Magnetization curves of an Ising model on the compressed body-centred tetragonal lattice, with J₁, J₂, J₃ and J₄

The infinite compressed body-centred tetragonal lattice consists of the integer points (x, y, z) with all three coordinates even or all odd, with metric R² = 2x² + 2y² + z². Each site has a spin σ = ±1, and H = Σ J σᵢσⱼ, counting each pair once, with couplings labelled by symmetry class.

class | R² | example | pairs per site
1 | 4 | (0,0,0) to (0,0,2) | 1
2 | 5 | (0,0,0) to (1,1,1) | 4
3 | 8 | (0,0,0) to (2,0,0) | 2
4 | 12 | (0,0,0) to (2,0,2) | 4

Bound the least energy per site E₀ at each magnetization M from 0 to 1, for (J₁, J₂, J₃, J₄) = (12, 7, 11, 8), (5, 2, 1, 3), (3, 2, 1, 1), (20, −9, 9, 8) and (8, 1, 4, 4).

With spatial averages M = ⟨σ⟩ and C = ⟨σᵢσⱼ⟩, the energy per site is E = J₁C₁ + 4J₂C₂ + 2J₃C₃ + 4J₄C₄. An inequality that holds in every state of a small cluster can be averaged over all the cluster's symmetry images. That makes it a linear constraint on these moments in any configuration, periodic or not. Below, a, b, c, … are the values on a cluster's sites, in order, and brackets give the classes of their pairs. Coexisting domains of two structures attain the chord between their points (M, E). Kanamori's method proves a chord to be E₀ by writing E minus the chord as a sum of nonnegative terms.

For (12, 7, 11, 8), E = 12C₁ + 28C₂ + 22C₃ + 32C₄. A search of periodic cells suggests these structures, with moments (M, C₁, C₂, C₃, C₄):
I: σ = −1 only where x − y ≡ 0 mod 4 (2-site cell); (0, 1, 0, −1, −1); E = −42
II: σ = −1 only where 3x + 3y + 2z ≡ 0, 4 mod 12 (6-site cell); (1/3, 1/3, 0, −1/3, −1/3); E = −14
III: σ = −1 only at (0,0,0), with periods (1,1,1), (−1,−1,3), (−2,2,2) (4-site cell); (1/2, 0, 1/4, 0, 0); E = 7
IV: σ = −1 only where 3x + 3y + 2z ≡ 0 mod 12 (6-site cell); (2/3, 1/3, 1/3, 1/3, 1/3); E = 94/3
V: σ = +1 everywhere; (1, 1, 1, 1, 1); E = 94

On the pair a (0,0,0), b (2,0,2) [in class 4], L₁ = ⟨(1−a)(1−b)⟩ = 1 − 2M + C₄ ≥ 0.
On (0,0,0), (2,0,0) [in class 3], L₂ = ⟨(1−a)(1−b)⟩ = 1 − 2M + C₃ ≥ 0.
On the rectangle a (0,0,0), b (2,0,0), c (0,0,2), d (2,0,2) [ac, bd in class 1; ab, cd in 3; ad, bc in 4], ⟨(a+b+c+d−1)²⟩ = 5 − 8M + 4C₁ + 4C₃ + 4C₄ ≥ 1, as the sum is odd, so L₃ = 1 − 2M + C₁ + C₃ + C₄ ≥ 0.
On the rhombus a (1,−1,−1), b (0,0,0), c (2,0,0), d (1,1,1) [ab, ac, bd, cd in 2; bc in 3; ad in 4], ⟨(a+b+c+d−1)²⟩ = 5 − 8M + 8C₂ + 2C₃ + 2C₄ ≥ 1, so L₄ = 2 − 4M + 4C₂ + C₃ + C₄ ≥ 0.
Chord I–II is exact, as E − (84M − 42) = 13L₁ + 3L₂ + 12L₃ + 7L₄ ≥ 0.
On the octahedron a (0,0,0), b (2,0,0), c (1,−1,1), d (1,1,1), e (0,0,2), f (2,0,2) [ae, bf in 1; ac, ad, bc, bd, ce, cf, de, df in 2; ab, cd, ef in 3; af, be in 4], ⟨(a+b+c+d+e+f−3)²⟩ = 15 − 36M + 4C₁ + 16C₂ + 6C₃ + 4C₄ ≥ 1, so L₅ = 7 − 18M + 2C₁ + 8C₂ + 3C₃ + 2C₄ ≥ 0.
Chord II–III is exact, as E − (126M − 56) = 20L₁ + (13/2)L₂ + 5L₃ + (7/2)L₅ ≥ 0.
On (0,0,0), (0,0,2) [in class 1], L₆ = ⟨(1−a)(1−b)⟩ = 1 − 2M + C₁ ≥ 0.
Chord III–IV is exact, as E − (146M − 66) = 25L₁ + (23/2)L₂ + (7/2)L₅ + 5L₆ ≥ 0.
On (0,0,0), (1,1,1) [in class 2], L₇ = ⟨(1−a)(1−b)⟩ = 1 − 2M + C₂ ≥ 0.
Chord IV–V is exact, as E − (188M − 94) = 32L₁ + 22L₂ + 12L₆ + 28L₇ ≥ 0.

So in a field, with energy E − hM, M = 0 for 0 < h < 84, M = 1/3 for 84 < h < 126, M = 1/2 for 126 < h < 146, M = 2/3 for 146 < h < 188 and M = 1 for h > 188. A linear program at fixed M also bounds E₀, starting from the range that the one-site moment leaves each term alone (Fréchet's inequalities). The table gives its bound at the M of I, II, III and IV as larger clusters are admitted, and the worst gap there, relative to the 42 by which I beats a random arrangement with the same M, which has E = 0.

M | 0 | 1/3 | 1/2 | 2/3 | gap
each term alone (Fréchet) | −94 | −94/3 | 0 | 94/3 | 124%
plus L on ≤ 4 sites | −42 | −14 | 0 | 94/3 | 17%
plus L on ≤ 6 sites | −42 | −14 | 7 | 94/3 | 0

For (5, 2, 1, 3), E = 5C₁ + 8C₂ + 2C₃ + 12C₄. The candidates are:
VI: σ = −1 only where z ≡ 0, 1 mod 4 (4-site cell); (0, −1, 0, 1, −1); E = −15
VII: σ = −1 only where z ≡ 0 mod 3 (3-site cell); (1/3, −1/3, −1/3, 1, −1/3); E = −19/3
IV: M = 2/3, E = 9
V: M = 1, E = 27

On a (0,0,−2), b (1,1,−1), c (0,0,0), d (2,0,0), e (0,2,0), f (1,1,1), g (0,0,2), add these lines, whose means follow the arrows:
  −2(b + d + e + f) − 4(a + c + g) → −20M
  4(ac + cg) + 2bf → 10C₁
  4(ab + fg) + 2(bc + cf) + bd + be + df + ef → 16C₂
  2(cd + ce) → 4C₃
  2(ad + ae + dg + eg) → 8C₄
Over 2⁷ states the least sum is −14, so L₈ = 7 − 10M + 5C₁ + 8C₂ + 2C₃ + 4C₄ ≥ 0.
Chord VI–VII is exact, as E − (26M − 15) = 8L₁ + L₈ ≥ 0.
Chord VII–IV is exact, as E − (46M − 65/3) = (32/3)L₁ + (2/3)L₅ + (11/3)L₆ + (8/3)L₇ ≥ 0.
Chord IV–V is exact, as E − (54M − 27) = 12L₁ + 2L₂ + 5L₆ + 8L₇ ≥ 0.
So M = 0 for 0 < h < 26, M = 1/3 for 26 < h < 46, M = 2/3 for 46 < h < 54 and M = 1 for h > 54. At M = 0 the linear program's bound, with Fréchet's inequalities always kept, drops from −15 to −19 without L₈. No other single L matters there.

For (3, 2, 1, 1), E = 3C₁ + 8C₂ + 2C₃ + 4C₄. The candidates are:
VI: M = 0, E = −5
VIII: σ = −1 only at (0,0,−2), (0,0,0), (1,1,1), (1,3,1), (0,0,4), (0,2,4), with periods (2,2,0), (2,−2,0), (1,1,7) (14-site cell); (1/7, −3/7, −1/7, 3/7, −5/7); E = −31/7
VII: M = 1/3, E = −3
IV: M = 2/3, E = 17/3
V: M = 1, E = 17

On a (0,0,0), b (2,0,0), c (1,1,1), d (0,0,2), e (2,0,2) [ad, be in 1; ac, bc, cd, ce in 2; ab, de in 3; ae, bd in 4], ⟨(a+b+c+d+e)²⟩ = 5 + 4C₁ + 8C₂ + 4C₃ + 4C₄ ≥ 1, so L₉ = 1 + C₁ + 2C₂ + C₃ + C₄ ≥ 0.
On a (1,1,−1), b (0,0,0), c (2,0,0), d (1,−1,1), e (1,1,1), f (0,0,2), g (2,0,2), k (1,1,3), add:
  −2(a + d + e + k) → −8M
  2(ae + ek) → 4C₁
  ab + ac + bd + be + cd + ce + df + dg + ef + eg + fk + gk → 12C₂
  2de → 2C₃
  2(ad + dk) + bg + cf → 6C₄
Over 2⁸ states the least sum is −8, so L₁₀ = 4 − 4M + 2C₁ + 6C₂ + C₃ + 3C₄ ≥ 0.
Chord VI–VIII is exact, as E − (4M − 5) = L₉ + L₁₀ ≥ 0.
On the sites of L₅, ⟨(a+b+c+d+e+f−1)²⟩ = 7 − 12M + 4C₁ + 16C₂ + 6C₃ + 4C₄ ≥ 1, so L₁₁ = 3 − 6M + 2C₁ + 8C₂ + 3C₃ + 2C₄ ≥ 0.
On the sites of L₁₀, add:
  −(b + c + f + g) − 4(a + d + e + k) → −20M
  4(ae + ek) → 8C₁
  2(ab + ac + fk + gk) + bd + be + cd + ce + df + dg + ef + eg → 16C₂
  4de → 4C₃
  4(ad + dk) + bg + cf → 10C₄
Over 2⁸ states the least sum is −14, so L₁₂ = 7 − 10M + 4C₁ + 8C₂ + 2C₃ + 5C₄ ≥ 0.
Chord VIII–VII is exact, as E − ((15/2)M − 11/2) = (1/8)L₁ + (1/2)L₁₀ + (1/4)L₁₁ + (3/8)L₁₂ ≥ 0.
Chord VII–IV is exact, as E − (26M − 35/3) = (8/3)L₁ + (2/3)L₅ + (5/3)L₆ + (8/3)L₇ ≥ 0.
Chord IV–V is exact, as E − (34M − 17) = 4L₁ + 2L₂ + 3L₆ + 8L₇ ≥ 0.
So M = 0 for 0 < h < 4, M = 1/7 for 4 < h < 15/2, M = 1/3 for 15/2 < h < 26, M = 2/3 for 26 < h < 34 and M = 1 for h > 34. At M = 0 the linear program's bound drops from −5 to −123/23 without L₉ and −6 without L₁₀. No other single L matters there.

For (20, −9, 9, 8), E = 20C₁ − 36C₂ + 18C₃ + 32C₄. The candidates are:
VI: M = 0, E = −34
IX: σ = −1 only where 5x + 5y + 2z ≡ 0, 2, 4, 12 mod 20 (10-site cell); (1/5, −1/5, 1/5, 1/5, −3/5); E = −134/5
III: M = 1/2, E = −9
V: M = 1, E = 34

On the sites of L₉, ⟨(a+b−c+d+e)²⟩ = 5 + 4C₁ − 8C₂ + 4C₃ + 4C₄ ≥ 1, so L₁₃ = 1 + C₁ − 2C₂ + C₃ + C₄ ≥ 0.
On the sites of L₁₀, add:
  −2(a + d + e + k) → −8M
  2(ae + ek) → 4C₁
  −(ab + ac + bd + be + cd + ce + df + dg + ef + eg + fk + gk) → −12C₂
  2de → 2C₃
  2(ad + dk) + bg + cf → 6C₄
Over 2⁸ states the least sum is −8, so L₁₄ = 4 − 4M + 2C₁ − 6C₂ + C₃ + 3C₄ ≥ 0.
Chord VI–IX is exact, as E − (36M − 34) = 10L₁ + 4L₃ + 12L₁₃ + 2L₁₄ ≥ 0.
On the sites of L₅, ⟨(a+b−c−d+e+f−1)²⟩ = 7 − 4M + 4C₁ − 16C₂ + 6C₃ + 4C₄ ≥ 1, so L₁₅ = 3 − 2M + 2C₁ − 8C₂ + 3C₃ + 2C₄ ≥ 0.
On a (0,0,−2), b (2,0,−2), c (1,−1,−1), d (1,1,−1), e (0,0,0), f (2,0,0), g (1,−1,1), k (1,1,1), l (0,0,2), m (2,0,2), add:
  −3(a + b + l + m) − 5(e + f) → −22M
  2(ae + bf + el + fm) + cg + dk → 10C₁
  −(ac + ad + bc + bd + gl + gm + kl + km) − 2(ce + cf + de + df + eg + ek + fg + fk) → −24C₂
  3ef + ab + cd + gk + lm → 7C₃
  2(af + be + ck + dg + em + fl) → 12C₄
Over 2¹⁰ states the least sum is −17, so L₁₆ = 17 − 22M + 10C₁ − 24C₂ + 7C₃ + 12C₄ ≥ 0.
Chord IX–III is exact, as E − ((178/3)M − 116/3) = (59/6)L₁ + (20/3)L₃ + (5/4)L₁₅ + (13/12)L₁₆ ≥ 0.
Chord III–V is exact, as E − (86M − 52) = 23L₁ + (9/2)L₂ + 11L₆ + (9/2)L₁₅ ≥ 0.
So M = 0 for 0 < h < 36, M = 1/5 for 36 < h < 178/3, M = 1/2 for 178/3 < h < 86 and M = 1 for h > 86. At M = 0 the linear program's bound drops from −34 to −262/7 without L₁₃. No other single L matters there.

For (8, 1, 4, 4), E = 8C₁ + 4C₂ + 8C₃ + 16C₄. The candidates are:
I: M = 0, E = −16
VIII: M = 1/7, E = −12
II: M = 1/3, E = −16/3
III: M = 1/2, E = 1
IV: M = 2/3, E = 12
V: M = 1, E = 36

Chord I–VIII is exact, as E − (28M − 16) = 8L₁ + 6L₃ + 2L₉ ≥ 0.
On a (0,0,−2), b (2,0,−2), c (1,−1,−1), d (1,1,−1), e (0,0,0), f (2,0,0), g (1,−1,1), k (1,1,1), l (0,0,2), m (2,0,2), o (1,−1,3), p (1,1,3), add:
  −3(a + b + o + p) − 4(c + d + l + m) − 7(e + f + g + k) → −56M
  2(ae + bf + cg + dk + el + fm + go + kp) → 16C₁
  2(ce + cf + de + df + eg + ek + fg + fk + gl + gm + kl + km) + ac + ad + bc + bd + lo + lp + mo + mp → 32C₂
  5(ef + gk) + 2(cd + lm) + ab + op → 16C₃
  2(af + be + ck + dg + em + fl + gp + ko) → 16C₄
Over 2¹² states the least sum is −24, so L₁₇ = 3 − 7M + 2C₁ + 4C₂ + 2C₃ + 2C₄ ≥ 0.
Chord VIII–II is exact, as E − (35M − 17) = 8L₁ + 6L₃ + L₁₇ ≥ 0.
On the sites of L₉, ⟨(a+b+c+d+e−2)²⟩ = 9 − 20M + 4C₁ + 8C₂ + 4C₃ + 4C₄ ≥ 1, so L₁₈ = 2 − 5M + C₁ + 2C₂ + C₃ + C₄ ≥ 0.
Chord II–III is exact, as E − (38M − 18) = 8L₁ + 6L₃ + 2L₁₈ ≥ 0.
Chord III–IV is exact, as E − (66M − 32) = 15L₁ + (13/2)L₂ + (1/2)L₅ + 7L₆ ≥ 0.
Chord IV–V is exact, as E − (72M − 36) = 16L₁ + 8L₂ + 8L₆ + 4L₇ ≥ 0.
So M = 0 for 0 < h < 28, M = 1/7 for 28 < h < 35, M = 1/3 for 35 < h < 38, M = 1/2 for 38 < h < 66, M = 2/3 for 66 < h < 72 and M = 1 for h > 72. At M = 0 the linear program's bound drops from −16 to −116/7 without L₉. No other single L matters there.

The searches whose results were kept took 2 s.